What an optimal T2′ certificate looks like

Example 1: trans-diazene with its N2–N3–H4 angle at 115°, in 6-31G

trans-diazene (H₂N₂, SMILES [H]/N=N/[H], with its heavy atoms numbered from the left), with its N2–N3–H4 angle set to 115°. Its nuclei are fixed at these points, in Å:
H1 −1.052 0.884 0
N2 −0.05 0.621 0
N3 0.054 −0.609 0
H4 1.026 −0.966 0
We keep 12 electrons in 20 localized RHF/6-31G orbitals, and freeze 4 core electrons. Filled in Hartree–Fock: 1 = σ(H1–N2), 2 = sp(N2), 3 = σ(N2–N3), 4 = πz(N2–N3), 5 = sp(N3), 6 = σ(N3–H4). Empty: 7 = σ*(H1–N2), 8 = σ*(N2–N3), 9 = πz*(N2–N3), 10 = σ*(N3–H4). Outer (empty, and beyond the valence shells): 11 = s on H1; 12–15 = s, px, py, pz on N2; 16–19 = s, px, py, pz on N3; 20 = s on H4.

H is the Hamiltonian in these orbitals, defined by its integrals rounded to doubles, and E₀ is its lowest singlet energy, in this finite basis and not the continuum. Energies are in millihartree, measured from the Hartree–Fock energy, rounded to −109.92748 hartree. Hartree–Fock means the solution that our iterations reach, which need not be the lowest. Bounds are proved, rounding errors included, and other numbers are only computed. The bounds are rounded outwards, and the windows between them come from the printed numbers. A solve can stop short of its optimum, usually by under 0.1 millihartree, so two solves of the same program can differ slightly.

A lower bound L comes from a semidefinite program that writes H − L as a sum of squares, plus terms that vanish at this electron number and spin. The P, Q and G conditions supply the squares O†O in which O is a sum of terms a_p a_q (P), of terms a†_p a†_q (Q), or of terms a†_p a_q and a constant (G). The T2′ condition supplies (C + u)†(C + u) + (C + v)(C + v)†, whose three-body parts cancel. Here C is a sum of cubic terms a†_p a_q a_r, and u and v are sums of single annihilators. We use the doublet part of T2′, in which C has spin ½ and is a sum of terms E_pq a_r, where E_pq = a†_p↑ a_q↑ + a†_p↓ a_q↓. The dual program minimizes the energy over one- and two-electron density matrices that give the vanishing terms a zero mean and no allowed square a negative one. No real state need have these relaxed density matrices. A square's mean is a quadratic form in its coefficients, so each condition says that this form's matrix has no negative eigenvalue. To write it, we normal-order the terms with respect to Hartree–Fock, and count distinct products of spin-orbital operators as orthonormal.

An upper bound comes from a trial state, for which we try two or more choices of orbitals and starting point, suggested by a rough solve with T2′, and keep the most promising. Apart from the bound, we compute the state's second-order perturbation correction, from a random sample of its terms if there are too many to sum. After the rough solve, each solve starts near the trial state's density matrices or from an earlier solution, so a relaxed value that hardly affects the lower bound can stay too close to the trial state's.

A selected-CI trial state of about 1.9 million determinants in localized orbitals gives E₀ ≤ −245.4, and second-order perturbation theory would lower its energy by 0.17. P, Q and G give E₀ ≥ −307.9, so the window between the bounds is 62.5 wide. Adding T2′ gives E₀ ≥ −247.5, a window of 2.1.

Where the energy is. The pair energy of two occupied orbitals is the mean of the terms of H that move an electron from each into the empty orbitals.
pair (a selection) | in the trial state | relaxed, with P, Q and G | relaxed, with T2′ too
1,1: σ(H1–N2), σ(H1–N2) | −20.2 | −25.9 | −20.4
1,4: σ(H1–N2), πz(N2–N3) | −10.7 | −13.7 | −10.8
2,2: sp(N2), sp(N2) | −13.0 | −18.9 | −13.3
2,4: sp(N2), πz(N2–N3) | −12.3 | −15.5 | −12.5
3,3: σ(N2–N3), σ(N2–N3) | −13.4 | −18.8 | −13.6
3,4: σ(N2–N3), πz(N2–N3) | −27.6 | −32.3 | −27.8
4,4: πz(N2–N3), πz(N2–N3) | −34.4 | −36.9 | −34.5
4,5: πz(N2–N3), sp(N3) | −12.3 | −15.4 | −12.4
4,6: πz(N2–N3), σ(N3–H4) | −10.5 | −13.5 | −10.6
5,5: sp(N3), sp(N3) | −12.9 | −18.7 | −13.2

Where the slack is. The certificate isn't unique, since a conserved quantity such as N̂ times an annihilator can be moved between C and u and v. We move all of those out of C, which makes its coefficients traceless. A block's weight is the sum of its squared coefficients, its rank counts its orthogonal squares that weigh over 1 millihartree, and its slack is the mean of its squares in the trial state. The slacks add up to the window, apart from rounding. A spin multiplet of squares counts once in the rank, and in full in the weight. With T2′, the ranks can depend on how many squares our solver starts with, and need not be what the optimum requires. With P, Q and G alone:
block | rank | weight | slack
singlet P | 104 | 10000 | 5.74
triplet P | 75 | 19000 | 6.49
singlet Q | 16 | 1700 | 5.55
triplet Q | 3 | 530 | 1.77
singlet G | 90 | 22000 | 31.75
triplet G | 51 | 9800 | 11.10
With T2′:
block | rank | weight | slack
singlet P | 49 | 4800 | 0.03
triplet P | 36 | 3300 | 0.01
singlet Q | 2 | 160 | 0.03
triplet Q | 0 | under 1 | 0.00
singlet G | 12 | 1800 | 0.30
triplet G | 7 | 180 | 0.01
T2′ | 22 | 28000 | 1.58

Dressed annihilators. The Hartree–Fock state is annihilated by a_s if s is empty and by a†_s if s is filled. So call a_s the leading term of s, in u if s is empty and in v if it is filled. Let Z be the Gram matrix of the T2′ squares' coefficients, shared equally between the two spins, and let W be its block on the leading terms. Column s of Z W⁻¹ defines a square τ_s with the coefficient 1 on the leading term of s and 0 on the other leading terms. Here W is nearly singular, so in forming the τ_s we don't count the leading term of 9. With no repulsion, W could be f − μ on the empty orbitals and μ − f on the filled ones, for the Fock matrix f and a Fermi level μ. The table compares them, for the valence orbitals and one outer orbital of each type. It then gives, in thousandths, the trial state's mean of the leading term's square alone (n_s or 1 − n_s, for one spin), its mean of τ_s, and the mean of τ_s at the relaxed density matrices of P, Q and G, where a negative value is a violation. We start the solver with each W_ss near |f_ss − μ|. We stop it once the bound has settled, so a W_ss that hardly affects the bound can still be well off its optimal value.
orbital (a selection) | f_ss | W_ss | leading term alone | τ_s | τ_s, relaxed
1 σ(H1–N2) | −850 | 534 | 15.3 | 0.15 | −5.0
2 sp(N2) | −597 | 253 | 13.3 | 0.44 | 3.6
3 σ(N2–N3) | −1153 | 772 | 13.6 | 0.14 | −6.3
4 πz(N2–N3) | −518 | 264 | 50.7 | 0.49 | −14.5
5 sp(N3) | −587 | 243 | 13.2 | 0.46 | 4.6
6 σ(N3–H4) | −856 | 539 | 15.1 | 0.15 | −5.0
7 σ*(H1–N2) | 531 | 374 | 14.0 | 0.11 | −4.2
8 σ*(N2–N3) | 787 | 566 | 14.8 | 0.14 | −8.2
9 πz*(N2–N3) | 181 | 26 | 49.5 | – | –
10 σ*(N3–H4) | 536 | 379 | 14.0 | 0.11 | −4.4
11 outer s(H1) | 879 | 736 | 1.0 | 0.02 | 0.0
12 outer s(N2) | 1348 | 1173 | 3.2 | 0.02 | −0.4
13 outer px(N2) | 1050 | 894 | 3.8 | 0.03 | −0.7

Off the diagonal:
orbitals (a selection) | f_st | W_st
1,3 (occupied) | −189 | 168
3,6 (occupied) | −181 | 162
5,6 (occupied) | −159 | 147
1,2 (occupied) | −158 | 146
7,11 (empty) | −384 | −316
8,14 (empty) | 204 | 156
8,18 (empty) | 203 | 155
9,19 (empty) | 152 | 90

Double excitations. If the state has the amplitude t on the excitation i↑ j↓ → a↑ b↓, then to first order τ_a needs the term −t E_bj a_i and τ_i the term t E_jb a_a, in order to vanish on it. First-order perturbation theory with the diagonal of f gives t = −(ai|bj)/Δ, where Δ = f_aa + f_bb − f_ii − f_jj. The trial state's counterpart is ⟨a†_a↑ a†_b↓ a_j↓ a_i↑⟩.
i,j → a,b (a selection) | (ai|bj) | Δ | first-order t | trial state | coefficient in τ_a | in τ_i
1,1 → 7,7: σ(H1–N2), σ(H1–N2) → σ*(H1–N2), σ*(H1–N2) | 174 | 2762 | −0.063 | −0.085 | 0.074 | −0.078
1,1 → 11,11: σ(H1–N2), σ(H1–N2) → outer s(H1), outer s(H1) | 70 | 3458 | −0.020 | −0.021 | 0.021 | −0.016
1,4 → 7,9: σ(H1–N2), πz(N2–N3) → σ*(H1–N2), πz*(N2–N3) | −54 | 2080 | 0.026 | 0.025 | −0.023 | 0.022
2,2 → 7,7: sp(N2), sp(N2) → σ*(H1–N2), σ*(H1–N2) | 34 | 2256 | −0.015 | −0.020 | 0.020 | −0.027
2,2 → 9,9: sp(N2), sp(N2) → πz*(N2–N3), πz*(N2–N3) | 48 | 1556 | −0.031 | −0.039 | – | −0.073
2,2 → 13,13: sp(N2), sp(N2) → outer px(N2), outer px(N2) | 59 | 3294 | −0.018 | −0.023 | 0.024 | −0.015
2,2 → 14,14: sp(N2), sp(N2) → outer py(N2), outer py(N2) | 52 | 2966 | −0.018 | −0.022 | 0.023 | −0.013
3,3 → 8,8: σ(N2–N3), σ(N2–N3) → σ*(N2–N3), σ*(N2–N3) | 186 | 3880 | −0.048 | −0.056 | 0.055 | −0.059
3,4 → 8,9: σ(N2–N3), πz(N2–N3) → σ*(N2–N3), πz*(N2–N3) | 140 | 2639 | −0.053 | −0.053 | 0.057 | −0.062
4,3 → 8,9: πz(N2–N3), σ(N2–N3) → σ*(N2–N3), πz*(N2–N3) | 27 | 2639 | −0.010 | −0.021 | 0.014 | −0.020
4,4 → 9,9: πz(N2–N3), πz(N2–N3) → πz*(N2–N3), πz*(N2–N3) | 178 | 1398 | −0.127 | −0.176 | – | −0.179
4,6 → 9,10: πz(N2–N3), σ(N3–H4) → πz*(N2–N3), σ*(N3–H4) | −53 | 2091 | 0.025 | 0.024 | – | 0.026
5,5 → 9,9: sp(N3), sp(N3) → πz*(N2–N3), πz*(N2–N3) | 46 | 1536 | −0.030 | −0.038 | – | −0.073
5,5 → 16,16: sp(N3), sp(N3) → outer s(N3), outer s(N3) | 64 | 3842 | −0.017 | −0.021 | 0.021 | −0.008
5,5 → 17,17: sp(N3), sp(N3) → outer px(N3), outer px(N3) | 63 | 3284 | −0.019 | −0.025 | 0.025 | −0.017
5,5 → 18,18: sp(N3), sp(N3) → outer py(N3), outer py(N3) | 51 | 2942 | −0.017 | −0.022 | 0.023 | −0.013
6,5 → 10,18: σ(N3–H4), sp(N3) → σ*(N3–H4), outer py(N3) | 45 | 2863 | −0.016 | −0.018 | 0.017 | −0.017
6,6 → 10,10: σ(N3–H4), σ(N3–H4) → σ*(N3–H4), σ*(N3–H4) | 173 | 2784 | −0.062 | −0.085 | 0.073 | −0.078
6,6 → 20,20: σ(N3–H4), σ(N3–H4) → outer s(H4), outer s(H4) | 70 | 3450 | −0.020 | −0.021 | 0.020 | −0.017

Other terms. These are the largest coefficients of E_pq a_r in some of the τ_s. Before each we give the integral (sr|pq), to which its product with a†_s contributes.

τ_1, led by σ(H1–N2):
p,q,r | (sr|pq) | coefficient
11,11,1: outer s(H1), outer s(H1), σ(H1–N2) | 506 | −0.16
11,7,11: outer s(H1), σ*(H1–N2), outer s(H1) | 70 | −0.16
11,11,7: outer s(H1), outer s(H1), σ*(H1–N2) | 97 | −0.16
7,7,1: σ*(H1–N2), σ*(H1–N2), σ(H1–N2) | 675 | −0.10
11,7,7: outer s(H1), σ*(H1–N2), σ*(H1–N2) | −20 | 0.10
1,7,7: σ(H1–N2), σ*(H1–N2), σ*(H1–N2) | 174 | −0.08
1,1,1: σ(H1–N2), σ(H1–N2), σ(H1–N2) | 764 | −0.07
7,11,1: σ*(H1–N2), outer s(H1), σ(H1–N2) | −146 | 0.07

τ_2, led by sp(N2):
p,q,r | (sr|pq) | coefficient
2,2,2: sp(N2), sp(N2), sp(N2) | 789 | −0.22
14,14,2: outer py(N2), outer py(N2), sp(N2) | 506 | −0.17
13,13,2: outer px(N2), outer px(N2), sp(N2) | 519 | −0.17
12,13,2: outer s(N2), outer px(N2), sp(N2) | 94 | −0.14
13,12,2: outer px(N2), outer s(N2), sp(N2) | 94 | −0.12
12,12,2: outer s(N2), outer s(N2), sp(N2) | 517 | −0.12
12,14,2: outer s(N2), outer py(N2), sp(N2) | 72 | −0.11
5,5,2: sp(N3), sp(N3), sp(N2) | 286 | 0.11

τ_3, led by σ(N2–N3):
p,q,r | (sr|pq) | coefficient
2,2,8: sp(N2), sp(N2), σ*(N2–N3) | 133 | −0.07
5,5,8: sp(N3), sp(N3), σ*(N2–N3) | −132 | 0.07
14,14,8: outer py(N2), outer py(N2), σ*(N2–N3) | 86 | −0.07
18,18,8: outer py(N3), outer py(N3), σ*(N2–N3) | −85 | 0.07
4,9,8: πz(N2–N3), πz*(N2–N3), σ*(N2–N3) | 140 | −0.06
9,4,8: πz*(N2–N3), πz(N2–N3), σ*(N2–N3) | 140 | −0.06
10,10,8: σ*(N3–H4), σ*(N3–H4), σ*(N2–N3) | −104 | 0.06
3,8,8: σ(N2–N3), σ*(N2–N3), σ*(N2–N3) | 186 | −0.06

τ_4, led by πz(N2–N3):
p,q,r | (sr|pq) | coefficient
2,2,9: sp(N2), sp(N2), πz*(N2–N3) | 162 | −0.23
5,5,9: sp(N3), sp(N3), πz*(N2–N3) | −161 | 0.23
19,19,9: outer pz(N3), outer pz(N3), πz*(N2–N3) | −120 | 0.20
15,15,9: outer pz(N2), outer pz(N2), πz*(N2–N3) | 121 | −0.20
4,9,9: πz(N2–N3), πz*(N2–N3), πz*(N2–N3) | 178 | −0.18
6,6,9: σ(N3–H4), σ(N3–H4), πz*(N2–N3) | −136 | 0.16
1,1,9: σ(H1–N2), σ(H1–N2), πz*(N2–N3) | 133 | −0.16
10,10,9: σ*(N3–H4), σ*(N3–H4), πz*(N2–N3) | −119 | 0.16

How the squares rebuild H. The term a†_s↑ a†_p↓ a_q↓ a_r↑ has the coefficient (sr|pq) in H. The T2′ squares supply it through products of a cubic term with a single operator from u or v, which can carry any of the four indices, and through products of two cubic terms. Up to rounding, the parts in each row add up to the integral.
integral (a selection) | value | single s | single r | single p | single q | two cubic terms | P | Q and G
(2,4|2,9) | 41 | 15 | −2 | 18 | 1 | 7 | 0 | 1
(3,4|3,4) | 60 | 17 | 5 | 17 | 5 | 6 | 0 | 9
(3,4|8,9) | 45 | 13 | 9 | 13 | 3 | 6 | 0 | 0
(3,8|3,8) | 186 | 41 | 34 | 41 | 34 | 1 | 1 | 35
(3,8|9,19) | −71 | −21 | −17 | 0 | −16 | −3 | 0 | −14
(4,5|9,5) | −39 | 2 | −14 | −1 | −17 | −7 | 0 | −1
(4,5|16,19) | 40 | 15 | 12 | 10 | −1 | 3 | 0 | 1
(4,9|4,9) | 178 | 50 | 5 | 50 | 5 | 40 | 1 | 27
(4,9|19,9) | −76 | −17 | 0 | −26 | 0 | −17 | 1 | −17
(7,11|7,11) | 91 | −3 | −10 | −3 | −10 | −8 | 124 | 1
(12,15|12,15) | 81 | 0 | 5 | 0 | 5 | 12 | 58 | 0

Example 2: nitrosamine with its H4–N1–N2–O dihedral at 150°, in 6-31G

The definitions and methods carry over from above, with every symbol now referring to this example.

Nitrosamine (H₂N₂O, SMILES NN=O, with its heavy atoms numbered from the left), turned about its N1–N2 bond so that the dihedral H4–N1–N2–O is 150° (from 0°). Its nuclei are fixed at these points, in Å:
N1 0.268 0.347 −0.923
N2 0.369 −0.261 0.229
O −0.611 −0.221 0.95
H4 1.074 0.766 −1.393
H5 −0.643 0.396 −1.349
We keep 18 electrons in 28 localized RHF/6-31G orbitals, and freeze 6 core electrons. Filled in Hartree–Fock: 1 = p(N1), 2 = σ(N1–N2), 3 = σ(N1–H4), 4 = σ(N1–H5), 5 = sp(N2), 6 = σ(N2–O), 7 = π(N2–O), 8 = s(O), 9 = p(O). Empty: 10 = σ*(N1–N2), 11 = σ*(N1–H4), 12 = σ*(N1–H5), 13 = σ*(N2–O), 14 = π*(N2–O). Outer (empty, and beyond the valence shells): 15–18 = s, px, py, pz on N1; 19–22 = s, px, py, pz on N2; 23–26 = s, px, py, pz on O; 27 = s on H4; 28 = s on H5.

Energies are in millihartree, measured from the Hartree–Fock energy, rounded to −184.71819 hartree.

A selected-CI trial state of about 1.9 million determinants in localized orbitals gives E₀ ≤ −368.8, and second-order perturbation theory would lower its energy by 6.4. P, Q and G give E₀ ≥ −484.4, so the window between the bounds is 115.6 wide. Adding T2′ gives E₀ ≥ −378.4, a window of 9.6.

Where the energy is.
pair (a selection) | in the trial state | relaxed, with P, Q and G | relaxed, with T2′ too
1,2: p(N1), σ(N1–N2) | −17.7 | −22.8 | −18.4
2,2: σ(N1–N2), σ(N1–N2) | −15.5 | −21.9 | −15.8
3,3: σ(N1–H4), σ(N1–H4) | −18.3 | −24.9 | −18.7
4,4: σ(N1–H5), σ(N1–H5) | −17.8 | −24.5 | −18.2
6,7: σ(N2–O), π(N2–O) | −30.3 | −34.2 | −30.8
7,7: π(N2–O), π(N2–O) | −29.1 | −32.9 | −29.2

Where the slack is. With P, Q and G alone:
block | rank | weight | slack
singlet P | 178 | 12000 | 8.92
triplet P | 130 | 27000 | 10.34
singlet Q | 31 | 3100 | 9.54
triplet Q | 9 | 1300 | 3.90
singlet G | 185 | 37000 | 63.03
triplet G | 112 | 15000 | 19.71
With T2′:
block | rank | weight | slack
singlet P | 78 | 5900 | 0.10
triplet P | 50 | 3700 | 0.01
singlet Q | 5 | 580 | 0.13
triplet Q | 0 | under 1 | 0.00
singlet G | 19 | 3300 | 1.55
triplet G | 9 | 140 | 0.00
T2′ | 30 | 44000 | 7.62

Dressed annihilators.
orbital (a selection) | f_ss | W_ss | leading term alone | τ_s | τ_s, relaxed
1 p(N1) | −510 | 189 | 23.3 | 1.56 | −17.5
2 σ(N1–N2) | −1096 | 708 | 15.1 | 0.44 | −8.5
3 σ(N1–H4) | −902 | 572 | 13.0 | 0.35 | −8.2
4 σ(N1–H5) | −906 | 571 | 12.7 | 0.35 | −7.7
5 sp(N2) | −656 | 277 | 15.8 | 0.97 | −2.1
6 σ(N2–O) | −1252 | 840 | 15.2 | 0.37 | −6.5
7 π(N2–O) | −566 | 264 | 42.7 | 1.06 | −15.2
8 s(O) | −953 | 549 | 8.7 | 0.37 | −6.1
9 p(O) | −528 | 156 | 13.5 | 0.95 | 6.4
10 σ*(N1–N2) | 632 | 449 | 18.5 | 0.51 | −12.1
11 σ*(N1–H4) | 527 | 386 | 11.4 | 0.36 | −2.6
12 σ*(N1–H5) | 557 | 416 | 12.2 | 0.43 | −4.3
13 σ*(N2–O) | 698 | 500 | 17.8 | 0.44 | −9.8
14 π*(N2–O) | 160 | 46 | 55.9 | 2.24 | −18.0
15 outer s(N1) | 1343 | 1191 | 1.3 | 0.08 | −0.5
16 outer px(N1) | 1189 | 1054 | 1.7 | 0.10 | −0.7
23 outer s(O) | 1705 | 1503 | 3.9 | 0.10 | −0.9
24 outer px(O) | 1259 | 1073 | 4.2 | 0.13 | −0.9
27 outer s(H4) | 831 | 710 | 0.9 | 0.08 | 0.0

Off the diagonal:
orbitals (a selection) | f_st | W_st
6,8 (occupied) | −330 | 287
2,5 (occupied) | −174 | 157
2,4 (occupied) | −165 | 140
3,4 (occupied) | −163 | 144
12,28 (empty) | 392 | 323
11,27 (empty) | 382 | 313
10,18 (empty) | −181 | −144
23,24 (empty) | 151 | 155

Double excitations.
i,j → a,b (a selection) | (ai|bj) | Δ | first-order t | trial state | coefficient in τ_a | in τ_i
1,1 → 14,14: p(N1), p(N1) → π*(N2–O), π*(N2–O) | 65 | 1340 | −0.049 | −0.058 | 0.052 | −0.071
1,1 → 17,17: p(N1), p(N1) → outer py(N1), outer py(N1) | 86 | 2826 | −0.030 | −0.031 | 0.035 | −0.011
2,1 → 10,14: σ(N1–N2), p(N1) → σ*(N1–N2), π*(N2–O) | −82 | 2398 | 0.034 | 0.039 | −0.037 | 0.040
2,2 → 10,10: σ(N1–N2), σ(N1–N2) → σ*(N1–N2), σ*(N1–N2) | 189 | 3456 | −0.055 | −0.065 | 0.063 | −0.068
3,1 → 11,17: σ(N1–H4), p(N1) → σ*(N1–H4), outer py(N1) | −66 | 2842 | 0.023 | 0.023 | −0.022 | 0.020
3,3 → 11,11: σ(N1–H4), σ(N1–H4) → σ*(N1–H4), σ*(N1–H4) | 167 | 2858 | −0.058 | −0.076 | 0.064 | −0.066
4,4 → 12,12: σ(N1–H5), σ(N1–H5) → σ*(N1–H5), σ*(N1–H5) | 167 | 2926 | −0.057 | −0.073 | 0.062 | −0.066
5,5 → 14,14: sp(N2), sp(N2) → π*(N2–O), π*(N2–O) | 59 | 1632 | −0.036 | −0.049 | 0.043 | −0.086
5,5 → 20,20: sp(N2), sp(N2) → outer px(N2), outer px(N2) | 68 | 3186 | −0.021 | −0.026 | 0.028 | −0.011
6,6 → 13,13: σ(N2–O), σ(N2–O) → σ*(N2–O), σ*(N2–O) | 204 | 3900 | −0.052 | −0.061 | 0.058 | −0.064
6,7 → 13,14: σ(N2–O), π(N2–O) → σ*(N2–O), π*(N2–O) | 143 | 2676 | −0.053 | −0.053 | 0.054 | −0.062
7,7 → 14,14: π(N2–O), π(N2–O) → π*(N2–O), π*(N2–O) | 165 | 1452 | −0.114 | −0.141 | 0.117 | −0.157
8,8 → 23,23: s(O), s(O) → outer s(O), outer s(O) | 101 | 5316 | −0.019 | −0.023 | 0.022 | −0.018
9,9 → 26,26: p(O), p(O) → outer pz(O), outer pz(O) | 79 | 3564 | −0.022 | −0.024 | 0.026 | −0.013

Other terms.

τ_2, led by σ(N1–N2):
p,q,r | (sr|pq) | coefficient
11,11,10: σ*(N1–H4), σ*(N1–H4), σ*(N1–N2) | 106 | −0.08
17,17,10: outer py(N1), outer py(N1), σ*(N1–N2) | 99 | −0.08
18,18,10: outer pz(N1), outer pz(N1), σ*(N1–N2) | 88 | −0.08
5,5,10: sp(N2), sp(N2), σ*(N1–N2) | −142 | 0.08
3,3,10: σ(N1–H4), σ(N1–H4), σ*(N1–N2) | 117 | −0.07
12,12,10: σ*(N1–H5), σ*(N1–H5), σ*(N1–N2) | 105 | −0.07
13,13,10: σ*(N2–O), σ*(N2–O), σ*(N1–N2) | −126 | 0.07
4,4,10: σ(N1–H5), σ(N1–H5), σ*(N1–N2) | 117 | −0.07

τ_7, led by π(N2–O):
p,q,r | (sr|pq) | coefficient
8,8,14: s(O), s(O), π*(N2–O) | −198 | 0.27
9,9,14: p(O), p(O), π*(N2–O) | −161 | 0.23
25,25,14: outer py(O), outer py(O), π*(N2–O) | −140 | 0.22
26,26,14: outer pz(O), outer pz(O), π*(N2–O) | −126 | 0.20
23,23,14: outer s(O), outer s(O), π*(N2–O) | −116 | 0.20
24,24,14: outer px(O), outer px(O), π*(N2–O) | −121 | 0.19
5,5,14: sp(N2), sp(N2), π*(N2–O) | 147 | −0.18
7,14,14: π(N2–O), π*(N2–O), π*(N2–O) | 165 | −0.16

How the squares rebuild H.
integral (a selection) | value | single s | single r | single p | single q | two cubic terms | P | Q and G
(2,10|2,10) | 189 | 45 | 31 | 45 | 31 | 5 | 1 | 33
(3,27|11,27) | −69 | −16 | −18 | 2 | −22 | 2 | −16 | 0
(4,28|12,28) | −69 | −17 | −19 | 1 | −23 | 3 | −15 | 0
(6,13|6,13) | 204 | 48 | 32 | 48 | 32 | 2 | 0 | 42
(7,8|7,8) | 81 | 4 | 30 | 4 | 30 | −1 | 0 | 14
(7,8|14,8) | −62 | 0 | −25 | −2 | −26 | −5 | 0 | −4
(8,9|8,9) | 129 | 22 | 9 | 22 | 9 | 2 | 0 | 66
(8,9|23,26) | 64 | 25 | 11 | 5 | 15 | 8 | 0 | 0
(11,27|11,27) | 95 | −5 | −3 | −5 | −3 | −5 | 115 | 2
(12,28|12,28) | 93 | −5 | −1 | −5 | −1 | −4 | 108 | 2

Example 3: diazirine, in 6-31G

The definitions and methods carry over from above, with every symbol now referring to this example.

Diazirine (CH₂N₂, SMILES C1N=N1, with its heavy atoms numbered from the left). Its nuclei are fixed at these points, in Å:
C 0 0 0.779
N2 0 0.608 −0.526
N3 0 −0.608 −0.526
H4 0.923 0 1.341
H5 −0.923 0 1.341
We keep 16 electrons in 28 localized RHF/6-31G orbitals, and freeze 6 core electrons. Filled in Hartree–Fock: 1 = σ(C–N2), 2 = σ(C–N3), 3 = σ(C–H4), 4 = σ(C–H5), 5 = sp(N2), 6 = σ(N2–N3), 7 = πx(N2–N3), 8 = sp(N3). Empty: 9 = σ*(C–N2), 10 = σ*(C–N3), 11 = σ*(C–H4), 12 = σ*(C–H5), 13 = σ*(N2–N3), 14 = πx*(N2–N3). Outer (empty, and beyond the valence shells): 15–18 = s, px, py, pz on C; 19–22 = s, px, py, pz on N2; 23–26 = s, px, py, pz on N3; 27 = s on H4; 28 = s on H5.

Energies are in millihartree, measured from the Hartree–Fock energy, rounded to −147.71334 hartree.

A selected-CI trial state of about 500,000 determinants in localized orbitals gives E₀ ≤ −340.5, and second-order perturbation theory would lower its energy by 6.0. P, Q and G give E₀ ≥ −454.8, so the window between the bounds is 114.3 wide. Adding T2′ gives E₀ ≥ −350.5, a window of 10.0.

Where the energy is.
pair (a selection) | in the trial state | relaxed, with P, Q and G | relaxed, with T2′ too
1,7: σ(C–N2), πx(N2–N3) | −13.7 | −18.7 | −14.3
2,2: σ(C–N3), σ(C–N3) | −19.4 | −25.5 | −20.0
3,3: σ(C–H4), σ(C–H4) | −18.0 | −24.6 | −18.5
5,5: sp(N2), sp(N2) | −13.0 | −21.0 | −13.7
6,6: σ(N2–N3), σ(N2–N3) | −13.3 | −18.9 | −13.7
6,7: σ(N2–N3), πx(N2–N3) | −27.7 | −33.0 | −28.4
7,7: πx(N2–N3), πx(N2–N3) | −33.7 | −37.5 | −34.0

Where the slack is. With P, Q and G alone:
block | rank | weight | slack
singlet P | 204 | 15000 | 10.19
triplet P | 152 | 28000 | 10.29
singlet Q | 24 | 2200 | 9.24
triplet Q | 4 | 640 | 2.32
singlet G | 172 | 32000 | 62.92
triplet G | 99 | 14000 | 19.21
With T2′:
block | rank | weight | slack
singlet P | 88 | 6700 | 0.13
triplet P | 67 | 4800 | 0.02
singlet Q | 3 | 270 | 0.09
triplet Q | 0 | under 1 | 0.00
singlet G | 18 | 2900 | 1.51
triplet G | 7 | 140 | 0.00
T2′ | 29 | 40000 | 8.09

Dressed annihilators.
orbital (a selection) | f_ss | W_ss | leading term alone | τ_s | τ_s, relaxed
1 σ(C–N2) | −796 | 428 | 22.3 | 0.79 | −5.8
2 σ(C–N3) | −796 | 428 | 22.3 | 0.79 | −5.8
3 σ(C–H4) | −742 | 402 | 13.4 | 0.58 | −7.6
4 σ(C–H5) | −742 | 402 | 13.4 | 0.58 | −7.6
5 sp(N2) | −697 | 301 | 13.7 | 0.88 | −5.9
6 σ(N2–N3) | −1204 | 774 | 13.6 | 0.43 | −6.5
7 πx(N2–N3) | −556 | 248 | 49.1 | 1.09 | −17.2
8 sp(N3) | −697 | 301 | 13.7 | 0.88 | −5.9
9 σ*(C–N2) | 447 | 325 | 22.1 | 0.69 | −13.2
10 σ*(C–N3) | 447 | 325 | 22.1 | 0.69 | −13.2
11 σ*(C–H4) | 611 | 503 | 10.5 | 0.30 | −4.4
12 σ*(C–H5) | 611 | 503 | 10.5 | 0.30 | −4.4
13 σ*(N2–N3) | 747 | 592 | 15.4 | 0.40 | −9.5
14 πx*(N2–N3) | 149 | 50 | 48.6 | 1.68 | −9.2
15 outer s(C) | 1127 | 1042 | 1.3 | 0.12 | −0.7
16 outer px(C) | 891 | 821 | 1.9 | 0.13 | −1.2
19 outer s(N2) | 1445 | 1293 | 3.5 | 0.12 | −0.7
20 outer px(N2) | 951 | 806 | 2.4 | 0.13 | −1.1
27 outer s(H4) | 841 | 737 | 1.1 | 0.07 | 0.1

Off the diagonal:
orbitals (a selection) | f_st | W_st
1,6 (occupied) | −247 | 219
1,2 (occupied) | −213 | 189
6,8 (occupied) | −171 | 152
2,8 (occupied) | −148 | 125
12,28 (empty) | 402 | 332
13,21 (empty) | 196 | 151
9,22 (empty) | 162 | 115
14,20 (empty) | −139 | −83

Double excitations.
i,j → a,b (a selection) | (ai|bj) | Δ | first-order t | trial state | coefficient in τ_a | in τ_i
1,1 → 9,9: σ(C–N2), σ(C–N2) → σ*(C–N2), σ*(C–N2) | 173 | 2486 | −0.070 | −0.089 | 0.090 | −0.088
1,2 → 9,10: σ(C–N2), σ(C–N3) → σ*(C–N2), σ*(C–N3) | 59 | 2486 | −0.024 | −0.031 | 0.035 | −0.034
2,6 → 10,13: σ(C–N3), σ(N2–N3) → σ*(C–N3), σ*(N2–N3) | 69 | 3194 | −0.022 | −0.022 | 0.024 | −0.024
2,7 → 10,14: σ(C–N3), πx(N2–N3) → σ*(C–N3), πx*(N2–N3) | 72 | 1948 | −0.037 | −0.035 | 0.039 | −0.038
3,3 → 11,11: σ(C–H4), σ(C–H4) → σ*(C–H4), σ*(C–H4) | 157 | 2706 | −0.058 | −0.079 | 0.070 | −0.065
5,5 → 9,9: sp(N2), sp(N2) → σ*(C–N2), σ*(C–N2) | 48 | 2288 | −0.021 | −0.027 | 0.030 | −0.039
5,5 → 13,13: sp(N2), sp(N2) → σ*(N2–N3), σ*(N2–N3) | 47 | 2888 | −0.016 | −0.019 | 0.023 | −0.028
5,5 → 21,21: sp(N2), sp(N2) → outer py(N2), outer py(N2) | 54 | 3182 | −0.017 | −0.022 | 0.023 | −0.011
6,6 → 13,13: σ(N2–N3), σ(N2–N3) → σ*(N2–N3), σ*(N2–N3) | 187 | 3902 | −0.048 | −0.056 | 0.055 | −0.057
6,7 → 13,14: σ(N2–N3), πx(N2–N3) → σ*(N2–N3), πx*(N2–N3) | 143 | 2656 | −0.054 | −0.051 | 0.056 | −0.058
7,6 → 13,14: πx(N2–N3), σ(N2–N3) → σ*(N2–N3), πx*(N2–N3) | 26 | 2656 | −0.010 | −0.020 | 0.014 | −0.019
7,7 → 14,14: πx(N2–N3), πx(N2–N3) → πx*(N2–N3), πx*(N2–N3) | 182 | 1410 | −0.129 | −0.167 | 0.185 | −0.166
8,8 → 14,14: sp(N3), sp(N3) → πx*(N2–N3), πx*(N2–N3) | 60 | 1692 | −0.035 | −0.042 | 0.046 | −0.071
8,8 → 23,23: sp(N3), sp(N3) → outer s(N3), outer s(N3) | 86 | 4284 | −0.020 | −0.024 | 0.025 | −0.018

Other terms.

τ_2, led by σ(C–N3):
p,q,r | (sr|pq) | coefficient
8,8,10: sp(N3), sp(N3), σ*(C–N3) | −169 | 0.13
17,17,10: outer py(C), outer py(C), σ*(C–N3) | 86 | −0.11
12,12,10: σ*(C–H5), σ*(C–H5), σ*(C–N3) | 100 | −0.10
11,11,10: σ*(C–H4), σ*(C–H4), σ*(C–N3) | 100 | −0.10
23,23,10: outer s(N3), outer s(N3), σ*(C–N3) | −97 | 0.10
4,4,10: σ(C–H5), σ(C–H5), σ*(C–N3) | 104 | −0.09
3,3,10: σ(C–H4), σ(C–H4), σ*(C–N3) | 104 | −0.09
26,26,10: outer pz(N3), outer pz(N3), σ*(C–N3) | −109 | 0.09

τ_6, led by σ(N2–N3):
p,q,r | (sr|pq) | coefficient
5,5,13: sp(N2), sp(N2), σ*(N2–N3) | 138 | −0.07
8,8,13: sp(N3), sp(N3), σ*(N2–N3) | −138 | 0.07
21,21,13: outer py(N2), outer py(N2), σ*(N2–N3) | 86 | −0.06
25,25,13: outer py(N3), outer py(N3), σ*(N2–N3) | −86 | 0.06
7,14,13: πx(N2–N3), πx*(N2–N3), σ*(N2–N3) | 143 | −0.06
6,13,13: σ(N2–N3), σ*(N2–N3), σ*(N2–N3) | 187 | −0.06
6,6,6: σ(N2–N3), σ(N2–N3), σ(N2–N3) | 861 | −0.05
19,19,13: outer s(N2), outer s(N2), σ*(N2–N3) | 82 | −0.05

τ_9, led by σ*(C–N2):
p,q,r | (sr|pq) | coefficient
5,5,1: sp(N2), sp(N2), σ(C–N2) | −169 | −0.13
3,3,1: σ(C–H4), σ(C–H4), σ(C–N2) | 104 | 0.09
4,4,1: σ(C–H5), σ(C–H5), σ(C–N2) | 104 | 0.09
9,1,1: σ*(C–N2), σ(C–N2), σ(C–N2) | 173 | 0.09
5,5,5: sp(N2), sp(N2), sp(N2) | 33 | 0.09
11,11,1: σ*(C–H4), σ*(C–H4), σ(C–N2) | 100 | 0.09
12,12,1: σ*(C–H5), σ*(C–H5), σ(C–N2) | 100 | 0.09
19,22,5: outer s(N2), outer pz(N2), sp(N2) | −41 | −0.08

τ_13, led by σ*(N2–N3):
p,q,r | (sr|pq) | coefficient
8,8,8: sp(N3), sp(N3), sp(N3) | 48 | 0.07
5,5,5: sp(N2), sp(N2), sp(N2) | −48 | −0.07
5,5,6: sp(N2), sp(N2), σ(N2–N3) | 138 | 0.07
8,8,6: sp(N3), sp(N3), σ(N2–N3) | −138 | −0.07
25,25,8: outer py(N3), outer py(N3), sp(N3) | 38 | 0.06
21,21,5: outer py(N2), outer py(N2), sp(N2) | −38 | −0.06
14,7,6: πx*(N2–N3), πx(N2–N3), σ(N2–N3) | 143 | 0.06
13,6,6: σ*(N2–N3), σ(N2–N3), σ(N2–N3) | 187 | 0.05

How the squares rebuild H.
integral (a selection) | value | single s | single r | single p | single q | two cubic terms | P | Q and G
(4,28|12,28) | −72 | −12 | −20 | 1 | −22 | 1 | −18 | −1
(5,7|5,7) | 45 | 17 | −3 | 17 | −3 | −1 | 0 | 17
(6,13|6,13) | 187 | 38 | 35 | 38 | 35 | 1 | 1 | 39
(7,8|14,8) | −51 | 1 | −19 | −3 | −22 | −6 | 0 | −3
(7,8|23,24) | 50 | 20 | 14 | 12 | −1 | 5 | 0 | 1
(7,14|7,14) | 182 | 43 | 11 | 43 | 11 | 35 | 1 | 39
(7,14|24,14) | −69 | −13 | 1 | −25 | 3 | −13 | 1 | −23
(12,28|12,28) | 84 | −5 | −22 | −5 | −22 | −3 | 140 | 1
(19,20|19,20) | 83 | 1 | 7 | 1 | 7 | 15 | 51 | 1